Certified correlations of the spin-(3/2, ½) XXZ chain

Each cell n ∈ ℤ has spins aₙ and bₙ of lengths 3/2 and ½ (ħ = 1), and

H = Σₙ [aˣₙbˣₙ + aʸₙbʸₙ + bˣₙaˣₙ₊₁ + bʸₙaʸₙ₊₁ + 1.5 (aᶻₙbᶻₙ + bᶻₙaᶻₙ₊₁)].

Bound the mean of O = aᶻₙbᶻₙ, averaged over n, in every ground state, and then other correlations.

Bounds, including those on probabilities, are rounded outwards (lower ones down, upper ones up). Widths and probabilities come from the printed bounds.

The spectrum of O runs from −0.75 to 0.75. A matrix-product state of bond dimension χ = 16 has energy at most U = −2.57444 per cell. A ground state of H is a trial state for H + tΣₙO, so if that operator's energy is at least L(t), then t⟨O⟩ ≥ L(t) − U.

For t = 0.5, that operator is the sum of the translates of

K = 0.45 (aˣ₁bˣ₁ + aʸ₁bʸ₁) + 0.55 (aˣ₂bˣ₂ + aʸ₂bʸ₂) + 0.45 (bˣ₁aˣ₂ + bʸ₁aʸ₂) + 0.55 (bˣ₂aˣ₃ + bʸ₂aʸ₃) + 0.1 aᶻ₁bᶻ₁ + 1.9 aᶻ₂bᶻ₂ + 1.4 bᶻ₁aᶻ₂ + 0.1 bᶻ₂aᶻ₃.

The lowest sectors of K begin at −2.883 for total Sᶻ = ±3/2, −2.902 for ±5/2 and −2.910 for ±7/2. So ⟨O⟩ ≥ (−2.910 + 2.57444)/0.5 ≥ −0.672.

For t = −0.25, take

K = 0.55 (aˣ₁bˣ₁ + aʸ₁bʸ₁) + 0.45 (aˣ₂bˣ₂ + aʸ₂bʸ₂) + 0.5 (bˣ₁aˣ₂ + bʸ₁aʸ₂) + 0.5 (bˣ₂aˣ₃ + bʸ₂aʸ₃) + 0.15 aᶻ₁bᶻ₁ + 1.1 aᶻ₂bᶻ₂ + 1.35 bᶻ₁aᶻ₂ + 0.15 bᶻ₂aᶻ₃.

The lowest sectors of K begin at −2.401 for total Sᶻ = ±3/2, −2.418 for ±5/2 and −2.420 for ±7/2. So ⟨O⟩ ≤ (−2.420 + 2.57444)/(−0.25) ≤ −0.617.

Averaged over translations, any state's density matrix on the consecutive sites a₁, b₁, a₂, b₂, a₃, b₃ (written a₁…b₃) has equal marginals on its first and last four spins. Minimizing the energy over all such matrices, at round values of t picked with hindsight from the optimization below, gives:

t | L(t) | ⟨O⟩
−0.5 | −2.263 | ≤ −0.622
−0.2 | −2.4475 | ≤ −0.634
−0.1 | −2.5111 | ≤ −0.633
0.1 | −2.6405 | ≥ −0.661
0.2 | −2.7062 | ≥ −0.659
0.5 | −2.907 | ≥ −0.666

With t optimized for each side, and shown rounded, the interval closes as follows. Each row rests on separate certificates, which are not printed. Widths are fractions of the operator's spectral range.

best cluster tried of each length, by L(0) | L(0) | best t (lower, upper) | ⟨O⟩ | width | time
a₁b₁a₂ | −2.615 | 1.8, −0.84 | −0.704 to −0.571 | 8.9% | 0.07 s
a₁…b₂ | −2.589 | 0.76, −0.50 | −0.680 to −0.585 | 6.3% | 0.1 s
a₁…a₃ | −2.5757 | 0.20, −0.17 | −0.660 to −0.632 | 1.9% | 0.5 s
a₁…b₃ | −2.57541 | 0.17, −0.158 | −0.659 to −0.635 | 1.6% | 1 s

Without any U, a₁…b₃ allows −0.75 to 0.75; with U = −2.24999 (χ = 1), −0.75 to −0.258; with U = −2.57356 (χ = 2), −0.663 to −0.630.

The same method bounds other means. The last two columns, from the density matrix that gives L(0) and from the trial state, are uncertified.

operator | spectral range | proved on a₁…b₃ | width | at L(0) | trial state
aˣₙbˣₙ + aʸₙbʸₙ | 2 | −0.342 to −0.293 | 2.5% | −0.317 | −0.315
aᶻₙbᶻₙ | 1.5 | −0.659 to −0.635 | 1.6% | −0.647 | −0.648
(aᶻₙ)² | 2 | 2.097 to 2.127 | 1.5% | 2.112 | 2.114
aᶻₙaᶻₙ₊₁ | 4.5 | 2.016 to 2.063 | 1.0% | 2.040 | 2.043
aˣₙaˣₙ₊₁ + aʸₙaʸₙ₊₁ | 5.606 | 0.105 to 0.147 | 0.75% | 0.125 | 0.113
bᶻₙbᶻₙ₊₁ | 0.5 | 0.179 to 0.193 | 2.8% | 0.186 | 0.187
bˣₙbˣₙ₊₁ + bʸₙbʸₙ₊₁ | 1 | 0.030 to 0.043 | 1.3% | 0.036 | 0.033
aᶻₙbᶻₙ₊₁ | 1.5 | −0.628 to −0.597 | 2.1% | −0.613 | −0.614
aˣₙbˣₙ₊₁ + aʸₙbʸₙ₊₁ | 2 | −0.068 to −0.016 | 2.6% | −0.044 | −0.022

These averages over n have consequences. The spin aₙ has z component ±3/2 with mean probability 92.3 to 93.9%.